Band bottom of a rhombohedral array of antidots with space group R3̄m

A particle in the infinite continuum has H = −∇²/(4π²) + V. The cell is spanned by two unit vectors 120° apart and a perpendicular one of length 2, with extra translations (2/3, 1/3, 1/3) and (1/3, 2/3, 2/3). With centres in fractional coordinates, V = 3 in balls of radius 0.2 centred at (0, 0, 13/60) and (0, 0, 47/60); and V = 0 elsewhere. Bound its least energy E₀.

Bounds are rounded outwards (lower ones down, upper ones up), and each term in a sum's upper bound is rounded up. Percentage widths come from the printed numbers.

The balls fill f = 6×(4π/3)×0.2³/(2×√3/2) ≈ 0.116083 of the cell. So ⟨V⟩ ≈ 0.3482, its variance is σ² ≈ 0.9235, and 0 ≤ E₀ ≤ 0.349. Wave vectors are listed in the reciprocal basis, so exp(2πi G·r) is periodic for integers G = (h, j, l) with j + l − h divisible by 3, and |G|² = (4/3)[h² + hj + j² + 0.1875l²]. The ground state is periodic, and every wave but the constant has kinetic energy t = |G|² ≥ 19/12. Temple's bound is ⟨V⟩ − σ²/(19/12 − ⟨V⟩) ≥ −0.400, no better than min V. Capping all those t at 19/12 lowers H to 19/12 + V minus 19/12 times the projector on the constant. So E is a lower bound if 19/12 + V − E is positive, with harmonic mean at least 19/12. At E = 0.123 that mean is 1/(0.116083/(19/12 + 2.877) + 0.883917/(19/12 − 0.123)) ≈ 1.5840.

The Fourier coefficients are V(G) = V f F S, where F = 3(sin x − x cos x)/x³ at x = 2π|G| × radius, and S is the mean of exp(−2πi G·r) over the centres. Let w sum |V(G)|² over a set of equivalent G, so that by Parseval the w total σ². Off the constant, H ≥ t, so by the Schur complement any E below 19/12 with Σ w/(t − E) ≤ ⟨V⟩ − E is a lower bound. Try E = 0.087, with F and w calculated from unrounded values:

G | count | t | x | F | S | w | w/(t − 0.087) ≤
(1, 0, 1) | 6 | 19/12 | 1.58 | 0.771 | 0.208 | 0.01871 | 0.0126
(0, 0, 3) | 2 | 2.25 | 1.88 | 0.687 | −0.588 | 0.0395 | 0.0183
(0, 1, 2) | 6 | 7/3 | 1.92 | 0.677 | −0.914 | 0.2782 | 0.1239
(1, 1, 0) | 6 | 4 | 2.51 | 0.495 | 1 | 0.1785 | 0.0457
(1, 0, 4) | 6 | 16/3 | 2.90 | 0.375 | 0.669 | 0.0459 | 0.0088
(0, 2, 1) | 6 | 67/12 | 2.97 | 0.355 | 0.208 | 0.00396 | 0.0008
(1, 1, 3) | 12 | 6.25 | 3.14 | 0.304 | −0.588 | 0.04646 | 0.0076
(2, 0, 2) | 6 | 19/3 | 3.16 | 0.298 | −0.914 | 0.05390 | 0.0087

The remaining 0.258, or 28% of σ², has t ≥ 91/12 and adds at most 0.0345. The total, 0.2609, is under ⟨V⟩ − E ≥ 0.2612, so E₀ ≥ 0.087, which is worse than 0.123.

Now keep all waves below t = Λ, and write [g] for a function's matrix in them. Schur's bound subtracts ([V²] − [V]²)/(Λ − E) from [V]. Capping the kinetic energy at Λ replaces [V] by [1/(Λ + V − E)]⁻¹ − Λ + E, since a positive g is at least [1/g]⁻¹. Either way, E is a lower bound if t plus that matrix has no eigenvalue below E.

waves | Λ | Ritz (upper) | Schur | capped | width/(⟨V⟩ − E₀) | time
1 | 19/12 | 0.35 | −0.18 | 0.12 | 164% | 4 ms
15 | 4 | 0.238 | 0.154 | 0.182 | 40% | 5 ms
51 | 91/12 | 0.212 | 0.192 | 0.196 | 11% | 9 ms
155 | 16 | 0.2103 | 0.2024 | 0.2033 | 5.0% | 39 ms
391 | 30.25 | 0.2083 | 0.2057 | 0.2059 | 1.7% | 0.3 s
999 | 667/12 | 0.2079 | 0.2068 | 0.2068 | 0.78% | 2.6 s

So 0.2068 ≤ E₀ ≤ 0.2079. The table's percentages take ⟨V⟩ − E₀ as 0.1403. From 155 waves on, the width falls about as Λ^−1.5. The Ritz state has kinetic energy 0.084, and 4.1% of its weight in the balls, which fill 12%.

Second-order perturbation theory has Σw/t ≈ 0.0118 + 0.0176 + 0.1192 + 0.0446 + 0.0086 + 0.0007 + 0.0074 + 0.0085, plus at most 0.0341. Its energy, in [0.095, 0.130], is provably too low.

At other strengths:

V scaled by | ⟨V⟩ | capped, one wave | E₀ from 391 waves
−1 | −0.348 | −1.735 | [−0.7710, −0.7610]
0.25 | 0.087 | 0.060 | [0.0744, 0.0748]
1 | 0.348 | 0.123 | [0.2059, 0.2083]
4 | 1.393 | 0.164 | [0.369, 0.385]